Lower bounds from smaller clusters, for charges (+4, +1, −2, −3) of masses (10, 10, 1.5, 1)

Four point charges move in continuous three-dimensional space, with H = Σ pᵢ²/2mᵢ + Σᵢ<ⱼ qᵢqⱼ/rᵢⱼ and ħ = 1. Particles 1 to 4 have charges +4, +1, −2, −3 and masses 10, 10, 1.5, 1. E is the bottom of the spectrum, at zero total momentum. Labels such as 13 name groups of particles. Bound E by splitting H.

Bounds are rounded outwards (lower ones down, upper ones up). Gaps, and percentages of them, come from the printed numbers.

If H is split into pieces, E is at least the sum of their ground energies. An attraction −g/r with kinetic energy νk²/2, where the momentum k is conjugate to the separation, has the ground energy −g²/(2ν). An isolated pair has ν = 1/mᵢ + 1/mⱼ:
attracting pairs | g | ν | energy alone
13 | 8 | 23/30 | −41.74
14 | 12 | 1.1 | −65.45
23 | 2 | 23/30 | −60/23
24 | 3 | 1.1 | −45/11

Drop the repulsions (12, 34) and divide each particle's kinetic energy equally among its attractions. Rounded down, the pairs get ν₁₃ = ν₂₃ = 0.3833; ν₁₄ = ν₂₄ = 0.55, so E ≥ −½[64/0.3833 + 144/0.55 + 4/0.3833 + 9/0.55] ≥ −227.80. Better, particle 1 gives 0.41 to 13 and 0.59 to 14; 2 gives 0.39 to 23 and 0.61 to 24; 3 gives 0.83 to 13 and 0.17 to 23; 4 gives 0.84 to 14 and 0.16 to 24. Then ν₁₃ = 0.5943; ν₁₄ = 0.899; ν₂₃ = 0.1523; ν₂₄ = 0.221, and E ≥ −½[64/0.5943 + 144/0.899 + 4/0.1523 + 9/0.221] ≥ −167.43.

At zero total momentum p₁ can be eliminated, and any combination Σcₙpₙ with cⱼ − cᵢ = 1 (and c₁ = 0) is conjugate to the separation of i and j. A semidefinite program picks
k₁₃ = 0.186p₂ + p₃ + 0.066p₄, ν₁₃ = 0.703
k₁₄ = 0.166p₂ + 0.07p₃ + p₄, ν₁₄ = 1.018
k₂₃ = −0.5p₂ + 0.5p₃ − 0.055p₄, ν₂₃ = 0.224
k₂₄ = −0.521p₂ − 0.074p₃ + 0.479p₄, ν₂₄ = 0.335
To three decimals, Σνk² is 0.199p₂² + 0.766p₃² + 1.099p₄² + 0.199p₂·p₃ + 0.2p₂·p₄ + 0.199p₃·p₄, and twice the kinetic energy is 0.2p₂² + 0.767p₃² + 1.1p₄² + 0.2p₂·p₃ + 0.2p₂·p₄ + 0.2p₃·p₄. Unrounded, the latter minus the former is positive semidefinite. So E ≥ −½[64/0.703 + 144/1.018 + 4/0.224 + 9/0.335] ≥ −138.61.

A triple can also keep part of a repulsion. Each takes a positive part of the kinetic form, which fixes its three ν (rounded here, with their shares of the isolated values; the rest of each is spent in triples that lack that pair). Its energy is at least inf (hφ)/φ for its Hamiltonian h and any φ > 0 (Barta). Here log φ is a polynomial of 255 terms in compactified distances, and Bernstein expansions verify the infimum. With optimized shares:
134: potential −6.72/r₁₃ − 8.52/r₁₄ + 6/r₃₄, with ν₁₃ = 0.5889 (77%), ν₁₄ = 0.7433 (68%), ν₃₄ = 1.0812 (65%). Its pair 14 alone would have −48.83, and the triple is above −52.571.
123: potential −1.28/r₁₃ − 2/r₂₃ + 1.32/r₁₂, with ν₁₃ = 0.1764 (23%), ν₂₃ = 0.3960 (52%), ν₁₂ = 0.0814 (41%). Its pair 23 alone would have −5.051, and the triple is above −6.340.
124: potential −3.48/r₁₄ − 3/r₂₄ + 2.68/r₁₂, with ν₁₄ = 0.3564 (32%), ν₂₄ = 0.5267 (48%), ν₁₂ = 0.0542 (27%). Its pair 14 alone would have −16.99, and the triple is above −17.904.
No attraction goes to 234. So E ≥ −52.571 − 6.340 − 17.904 ≥ −76.82.

From above, 200 correlated Gaussians give E ≤ −74.88, in ball arithmetic. Relative to that energy:
pieces | E ≥ | gap | seconds
pairs, equal shares | −227.80 | 204% | –
pairs, tuned shares | −167.43 | 124% | –
pairs, mixed momenta | −138.61 | 85% | 0.02
triples | −76.82 | 2.6% | 49
Thus −76.82 ≤ E ≤ −74.88, from the row for triples. Triples close 97% of the gap that pairs leave.

The rest is uncertified. The triples' own trial energies add up to −76.53, so up to about 15% of their gap comes from bounding them, and the rest from the splitting. With the repulsions dropped, the best triples would give about −135. In the Gaussian state the repulsion is 10.1 (12) and 27.1 (34), or 58% of the pairs' gap of 63.73. Each triple's mean in that state exceeds its bound. The last column is the loss, relative to |E|, of the best splitting without that triple and its copies.
triple | mean | excess, over all copies | loss without it
134 | −51.911 | 0.660 | 42%
123 | −5.715 | 0.625 | 5.3%
124 | −17.253 | 0.651 | 15%

The relaxations' optimal ⟨1/r⟩, beside the Gaussian state's:
pairs | coupling | pairs' optimum | triples' optimum | Gaussians
12 | +4 | dropped | 3.2 | 2.52
13 | −8 | 11.4 | 7.2 | 7.15
14 | −12 | 11.8 | 9.6 | 9.73
23 | −2 | 8.93 | 3.8 | 2.63
24 | −3 | 8.96 | 3.6 | 2.56
34 | +6 | dropped | 4.2 | 4.51